The spinless Salpeter equation for a particle of mass 2 in a power-law potential

In the continuum in three dimensions (ħ = c = 1), H = √(p² + 4) + V(r), with V = r^(1/4). Bound the lowest level E for ℓ = 0, 1 and 2. Gaps are relative to the kinetic energy, without the rest mass.

Bounds are rounded outwards (lower ones down, upper ones up). Gaps and other percentages come from the printed numbers.

Two local substitutes for the root give lower bounds. One is Herbst's inequality, which in the sector ℓ is |p| ≥ C/r with C = 2Γ(ℓ/2 + 1)²/Γ(ℓ/2 + ½)². It's applied after √(p² + 4) ≥ s|p| + 2√(1 − s²) for any s in [0, 1]. The other uses that the square root is operator monotone: for any φ(r), 4 + p² ≥ M = 4 + φ′ + (2ℓ + 2)φ/r − φ², so H ≥ V + √M if M ≥ 0. From above, the root lies below each tangent (4 + p² + μ²)/(2μ), which gives a Schrödinger operator, and Ritz's method can take it exactly in momentum space. All bounds are proved in interval arithmetic. Brackets show the gap to the best bound on the other side.

For ℓ = 0, where the kinetic energy is about 0.149 (uncertified):
- With C = 2/π and s = 0.34, V + 0.34C/r ≥ 1.2144, with its minimum at r ≈ 0.89, and the mass adds about 1.8809, so E ≥ 3.095 (118%).
- φ = 0.8r/(0.2 + r) gives M = 4 + 2.4/(0.2 + r) − 0.8r/(0.2 + r)² − 0.64r²/(0.2 + r)² and E ≥ 3.225 (30%), tightest at r ≈ 1.3.
- φ = 0.42r/(0.2 + r) + 6.55r/(25 + r²) gives M = 4 + 1.26/(0.2 + r) − 0.42r/(0.2 + r)² − 0.1764r²/(0.2 + r)² + 19.65/(25 + r²) − 5.502r²/((0.2 + r)(25 + r²)) − 56.0025r²/(25 + r²)² and E ≥ 3.2654 (3.1%), tightest at r ≈ 0.96 and 2.8.
- The best φ solves a Klein–Gordon problem: a validated node count shows 4 + p² ≥ max(3.26968 − V, 0)², so E ≥ 3.26968 (0.27%).
- The nonrelativistic tangent μ = 2 adds 2 to the level of p²/4 + V, at most 1.279595, so E ≤ 3.27960 (6.7%).
- The tangent μ = 2.15 adds about 2.005233 to the level of p²/4.3 + V, at most 1.269354, so E ≤ 3.27459 (3.3%).
- The radial function e^(−0.82r) has ⟨V⟩ ≈ 1.126348 and ⟨p²⟩ = 0.6724, so Jensen's inequality would put its kinetic term below 2.161574. Its momentum density, ∝ p²/(p² + 0.6724)⁴, gives about 2.151258, so E ≤ 3.27761 (5.3%).
- Polynomials of 4, 6 and 8 terms times e^(−1.5r) give E ≤ 3.2701000, 3.2700896 and 3.2700896 (2.9 s).
So 3.26968 ≤ E ≤ 3.2700896, a gap of 0.27%. The last Ritz step gained under 0.1% of that.

For ℓ = 1, where the kinetic energy is about 0.169 (uncertified):
- With C = π/2 and s = 0.38, V + 0.38C/r ≥ 1.4876, with its minimum at r ≈ 2.0, and the mass adds about 1.8500, so E ≥ 3.337 (65%).
- φ = r/(0.5 + r) gives M = 4 + 5/(0.5 + r) − r/(0.5 + r)² − r²/(0.5 + r)² and E ≥ 3.423 (14%), tightest at r ≈ 2.7.
- φ = 1.2r/(0.5 + r) − 0.635r/(1 + r²) gives M = 4 + 6/(0.5 + r) − 3.175/(1 + r²) − 1.2r/(0.5 + r)² − 1.44r²/(0.5 + r)² + 1.524r²/((0.5 + r)(1 + r²)) + 0.866775r²/(1 + r²)² and E ≥ 3.4407 (3.2%), tightest at r ≈ 0.87 and 2.8.
- The best φ gives E ≥ 3.44595 (0.11%).
- The nonrelativistic tangent μ = 2 adds 2 to the level of p²/4 + V, at most 1.455982, so E ≤ 3.45599 (5.9%).
- The tangent μ = 2.17 adds about 2.006659 to the level of p²/4.34 + V, at most 1.442844, so E ≤ 3.44951 (2.1%).
- The radial function r e^(−0.86r) has ⟨V⟩ ≈ 1.281128 and ⟨p²⟩ = 0.7396, so Jensen's inequality would put its kinetic term below 2.177063. Its momentum density, ∝ p⁴/(p² + 0.7396)⁶, gives about 2.170553, so E ≤ 3.45169 (3.4%).
- Polynomials of 4, 6 and 8 terms times r e^(−1.5r) give E ≤ 3.4461470, 3.4461369 and 3.4461369 (2.7 s).
So 3.44595 ≤ E ≤ 3.4461369, a gap of 0.11%. The last Ritz step gained under 0.1% of that.

For ℓ = 2, where the kinetic energy is about 0.183 (uncertified):
- With C = 8/π and s = 0.39, V + 0.39C/r ≥ 1.6471, with its minimum at r ≈ 3.0, and the mass adds about 1.8416, so E ≥ 3.488 (44%).
- φ = r/(0.5 + r) gives M = 4 + 7/(0.5 + r) − r/(0.5 + r)² − r²/(0.5 + r)² and E ≥ 3.550 (10%), tightest at r ≈ 3.7.
- φ = 1.44r/(0.5 + r) − 1.95r/(4 + r²) gives M = 4 + 10.08/(0.5 + r) − 13.65/(4 + r²) − 1.44r/(0.5 + r)² − 2.0736r²/(0.5 + r)² + 5.616r²/((0.5 + r)(4 + r²)) + 0.0975r²/(4 + r²)² and E ≥ 3.5672 (0.99%), tightest at r ≈ 2.5 and 4.6.
- The best φ gives E ≥ 3.56890 (0.060%).
- The nonrelativistic tangent μ = 2 adds 2 to the level of p²/4 + V, at most 1.579402, so E ≤ 3.57941 (5.7%).
- The tangent μ = 2.18 adds about 2.007431 to the level of p²/4.36 + V, at most 1.564351, so E ≤ 3.57179 (1.6%).
- The radial function r² e^(−0.89r) has ⟨V⟩ ≈ 1.389273 and ⟨p²⟩ = 0.7921, so Jensen's inequality would put its kinetic term below 2.189087. Its momentum density, ∝ p⁶/(p² + 0.7921)⁸, gives about 2.184141, so E ≤ 3.57342 (2.5%).
- Polynomials of 4, 6 and 8 terms times r² e^(−1.2r) give E ≤ 3.5690136, 3.5690101 and 3.5690099 (2.6 s).
So 3.56890 ≤ E ≤ 3.5690099, a gap of 0.060%. The last Ritz step gained 0.18% of that.

The step from ℓ = 0 to ℓ = 1 is therefore between 0.17586 and 0.17646.